Nucleation of superconductivity at a surface in a reversing magnetic field

The linearized Ginzburg–Landau operator H = −∂²/∂x² + (−i∂/∂y − A(x))² acts in the continuum half-plane, with ∂ψ/∂x = 0 at x = 0. The field B = A′ is −2 for 0 < x < 1.5, 0 for 1.5 < x < 2.5 and 1 for x > 2.5, and A(0) = 0. Enclose E, the bottom of the spectrum.

Bounds are rounded outwards (lower ones down, upper ones up), and the least values of G and the parabolas' minima are rounded down. Gaps come from the printed numbers.

Here A = −2x, −3 and x − 5.5 in turn. For ψ = e^(iky)f(x), the potential for f is (A − k)², with lowest level E(k).

From above, take f = 5x − x² on 0 < x < 5, and 0 elsewhere.
x | ∫f² | ∫f′² | ∫Af² | ∫A²f²
0 to 1.5 | 1359/80 | 39/2 | −2349/64 | 19197/224
1.5 to 2.5 | 8423/240 | 4/3 | −8423/80 | 25269/80
2.5 to 5 | 625/12 | 125/6 | −44375/384 | 364375/1344
The best k is ⟨A⟩ ≈ −2.47249, with energy 0.4000 + 6.4577 − 6.1132, so E ≤ 0.745.

At k = −2.6, for any continuous F, expanding ∫(f′ + Ff)² ≥ 0 bounds E(k) by the least of G = F′ − F² + (A + 2.6)².
x | F | G | least
0 to 0.25 | −3.24x | 3.52 − 10.4x − 6.4976x² | 0.513
0.25 to 0.5 | −0.58 − 0.92x | 5.5036 − 11.4672x + 3.1536x² | 0.558
0.5 to 0.75 | −1.18 + 0.28x | 5.6476 − 9.7392x + 3.9216x² | 0.549
0.75 to 1 | −1.54 + 0.76x | 5.1484 − 8.0592x + 3.4224x² | 0.511
1 to 1.25 | −1.66 + 0.88x | 4.8844 − 7.4784x + 3.2256x² | 0.549
1.25 to 1.5 | −1.61 + 0.84x | 5.0079 − 7.6952x + 3.2944x² | 0.536
1.5 to 1.75 | −1.07 + 0.48x | −0.5049 + 1.0272x − 0.2304x² | 0.517
1.75 to 2 | −1 + 0.44x | −0.4 + 0.88x − 0.1936x² | 0.547
2 to 2.25 | −0.92 + 0.4x | −0.2864 + 0.736x − 0.16x² | 0.545
2.25 to 2.5 | −0.83 + 0.36x | −0.1689 + 0.5976x − 0.1296x² | 0.515
2.5 to 2.75 | −1.33 + 0.56x | 7.2011 − 4.3104x + 0.6864x² | 0.538
2.75 to 3 | −1.55 + 0.64x | 6.6475 − 3.816x + 0.5904x² | 0.513
3 to 3.25 | −1.67 + 0.68x | 6.3011 − 3.5288x + 0.5376x² | 0.510
3.25 to 3.5 | −1.67 + 0.68x | 6.3011 − 3.5288x + 0.5376x² | 0.510
3.5 to 3.75 | −1.67 + 0.68x | 6.3011 − 3.5288x + 0.5376x² | 0.535
3.75 to 4 | −1.37 + 0.6x | 7.1331 − 4.156x + 0.64x² | 0.548
above 4 | −2.97 + x | 0.5891 + 0.14x | 1.149
The boundary term has the right sign, as F(0) = 0 ≥ 0, so E(−2.6) ≥ 0.510, against an uncertified estimate of 0.620.

Outside −5.5 ≤ k ≤ 2.5, |A − k| ≥ 2.5 for 0 ≤ x ≤ 2.5. Any zero of A − k then has 2.5 magnetic lengths of uniform field on each side. Cut out with Neumann ends, that oscillator starts above 0.98|B|, and the potential is higher everywhere else, so E(k) ≥ 0.98. In between, E(k) − k² is a minimum of functions linear in k, so it's concave and lies above its chords. Fine step potentials bound E(k) at each node:
k | E(k) ≥ | parabola below E back to the last node (rounded) | its minimum
−5.5 | 7.892 | – | –
−2.7 | 0.629 | k² + 5.6061k + 8.4754 | 0.618 at −2.80
−2.56 | 0.619 | k² + 5.1886k + 7.3481 | 0.617 at −2.59
−2.4 | 0.635 | k² + 5.0600k + 7.0190 | 0.618 at −2.53
−2 | 0.765 | k² + 4.7250k + 6.2150 | 0.633 at −2.36
−1 | 0.994 | k² + 3.2290k + 3.2230 | 0.616 at −1.61
−0.2 | 0.999 | k² + 1.2063k + 1.2003 | 0.836 at −0.60
0.7 | 0.999 | k² − 0.5000k + 0.8590 | 0.796 at 0.25
1.6 | 0.999 | k² − 2.3000k + 2.1190 | 0.796 at 1.15
2.5 | 0.999 | k² − 4.1000k + 4.9990 | 0.796 at 2.05
The weakest stretch, −2 to −1, gives E ≥ 0.616.

Finite elements at k = −2.57 give E ≤ 0.619148. Adding nodes where the bound is weakest, with each E(k) bounded to five places:
nodes | weakest k | lower | gap/max abs(B) | seconds
2 | −1.07 | −12 | 6.3 | 0.5
4 | −2.48 | −1.3 | 0.96 | 0.8
7 | −0.15 | 0.27 | 0.17 | 1
11 | −2.59 | 0.6181 | 5.2e-4 | 2
14 | −2.57 | 0.619087 | 3.1e-5 | 2
With 14 nodes, the parabolas stay above the unrounded upper bound outside [−2.59, −2.56], so any minimizing k lies there.

At k = −2.57, ⟨x⟩ ≈ 2.35, ⟨(A − k)²⟩ ≈ 0.303 and E″ ≈ 1.2, and the regions hold 0.1734, 0.3895 and 0.4371 of the state (uncertified). The band dips at least 0.380 below the bulk Landau level 1.